A characteristic polynomial for atoms coupled to cavities on a star with four arms

The bonds ⟨ij⟩ are 1–2, 1–3, 1–4, 1–5. N bosonic excitations hop by −Σ t(bᵢ†bⱼ + bⱼ†bᵢ). On sites 2, 3, 4 and 5 a two-level atom holds at most one, at energy δ, and elsewhere a cavity holds any number, at energy 0. Enclose the lowest eigenvalue E₀ for
  (a) N = 2; t = 1; δ = −3
  (b) N = 2; t = 1; δ = −2
  (c) N = 2; t = 1; δ = 1
  (d) N = 2; t = 3; δ = 1

Bounds are rounded outwards (lower ones down, upper ones up). Percentages come from the rounded numbers as printed.

(a) Use the symmetric wavefunction ψ of the N positions, labelled by the sites' occupations. A hop from a site with n bosons then carries a factor n. No off-diagonal element is positive, so by Perron–Frobenius some ground state is nonnegative and has every symmetry. Up to the site permutations (2 3 4 5) and (2 3), the amplitudes (with their weights) are ψ₁ on 20000 (1), ψ₂ on 11000 (8), ψ₃ on 01100 (12). The weight w counts the configurations that share an amplitude, times N!/Π nᵢ!. H is symmetric for the squared norm Σ wψ², and ⟨H⟩ = Σ wψ(Hψ)/Σ wψ². On the amplitudes, H acts as
  (Hψ)₁ = −8ψ₂
  (Hψ)₂ = −ψ₁ − 3ψ₂ − 3ψ₃
  (Hψ)₃ = −2ψ₂ − 6ψ₃
The sums of the principal minors, size by size, are −3 − 6 = −9; −8 + 12 = 4; 48. So q(x) = det(x − H) = x³ + 9x² + 4x − 48.

Expand about a whole number just below the spectrum: q(−8 + u) = u³ − 15u² + 52u − 16. The roots u are real because H is Hermitian, and positive because the signs alternate. With cₖ the coefficient of uᵏ, Σ 1/u = −c₁/c₀ and Σ 1/u² = (c₁² − 2c₀c₂)/c₀², and each sum exceeds the term of the lowest root. Σ 1/u = 13/4 gives E₀ ≥ −7.6924 (Newton's step), and Σ 1/u² = (52² − 2·16·15)/16² gives E₀ ≥ −8 + 16/√2224 ≥ −7.6608. The quotient of the sums is a weighted mean of the roots, so E₀ ≤ −8 + 52·16/2224 ≤ −7.6258. The trial state ψ = (4, 4, 5) has Hψ = (−32, −31, −38) and ⟨H⟩ = (−128 − 992 − 2280)/(16 + 128 + 300) = −850/111 ≤ −7.6576.

Hence −7.6608 ≤ E₀ ≤ −7.6576, a gap of 0.19% of the trial energy's depth below the best unsymmetrized configuration (at −6). Numerically (uncertified) E₀ ≈ −7.65965, so the upper bound has 64% of the slack.

(b) Now
  (Hψ)₁ = −8ψ₂
  (Hψ)₂ = −ψ₁ − 2ψ₂ − 3ψ₃
  (Hψ)₃ = −2ψ₂ − 4ψ₃
The minors add to −2 − 4 = −6; −8 + 2 = −6; 32. So q(x) = x³ + 6x² − 6x − 32.

Now q(−7 + u) = u³ − 15u² + 57u − 39. Σ 1/u = 19/13 gives E₀ ≥ −6.3158, and Σ 1/u² = (57² − 2·39·15)/39² gives E₀ ≥ −7 + 39/√2079 ≥ −6.1447. Their quotient gives E₀ ≤ −7 + 57·39/2079 ≤ −5.9307. The trial state ψ = (4, 3, 3) has Hψ = (−24, −19, −18) and ⟨H⟩ = (−96 − 456 − 648)/(16 + 72 + 108) = −300/49 ≤ −6.1224.

Hence −6.1447 ≤ E₀ ≤ −6.1224, a gap of 1.1% of the trial energy's depth below the best unsymmetrized configuration (at −4). Numerically E₀ ≈ −6.1268, so the lower bound has 80% of the slack.

(c) Now
  (Hψ)₁ = −8ψ₂
  (Hψ)₂ = −ψ₁ + ψ₂ − 3ψ₃
  (Hψ)₃ = −2ψ₂ + 2ψ₃
The minors add to 1 + 2 = 3; −8 − 4 = −12; −16. So q(x) = x³ − 3x² − 12x + 16.

Now q(−3 + u) = u³ − 12u² + 33u − 2. Σ 1/u = 33/2 gives E₀ ≥ −2.9394, and Σ 1/u² = (33² − 2·2·12)/2² gives E₀ ≥ −3 + 2/√1041 ≥ −2.9381. Their quotient gives E₀ ≤ −3 + 33·2/1041 ≤ −2.9365. The trial state ψ = (8, 3, 1) has Hψ = (−24, −8, −4) and ⟨H⟩ = (−192 − 192 − 48)/(64 + 72 + 12) = −108/37 ≤ −2.9189.

Hence −2.9381 ≤ E₀ ≤ −2.9365, a gap of 0.054% of the upper bound's depth below the best unsymmetrized configuration (at 0). Numerically E₀ ≈ −2.93800, so the upper bound has 94% of the slack.

(d) Now
  (Hψ)₁ = −24ψ₂
  (Hψ)₂ = −3ψ₁ + ψ₂ − 9ψ₃
  (Hψ)₃ = −6ψ₂ + 2ψ₃
The minors add to 1 + 2 = 3; −72 − 52 = −124; −144. So q(x) = x³ − 3x² − 124x + 144.

Now q(−11 + u) = u³ − 36u² + 305u − 186. Σ 1/u = 305/186 gives E₀ ≥ −10.3902, and Σ 1/u² = (305² − 2·186·36)/186² gives E₀ ≥ −11 + 186/√79633 ≥ −10.3409. Their quotient gives E₀ ≤ −11 + 305·186/79633 ≤ −10.2876. The trial state ψ = (9, 4, 2) has Hψ = (−96, −41, −20) and ⟨H⟩ = (−864 − 1312 − 480)/(81 + 128 + 48) = −2656/257 ≤ −10.3346.

Hence −10.3409 ≤ E₀ ≤ −10.3346, a gap of 0.061% of the trial energy's depth below the best unsymmetrized configuration (at 0). Numerically E₀ ≈ −10.33964, so the upper bound has 80% of the slack.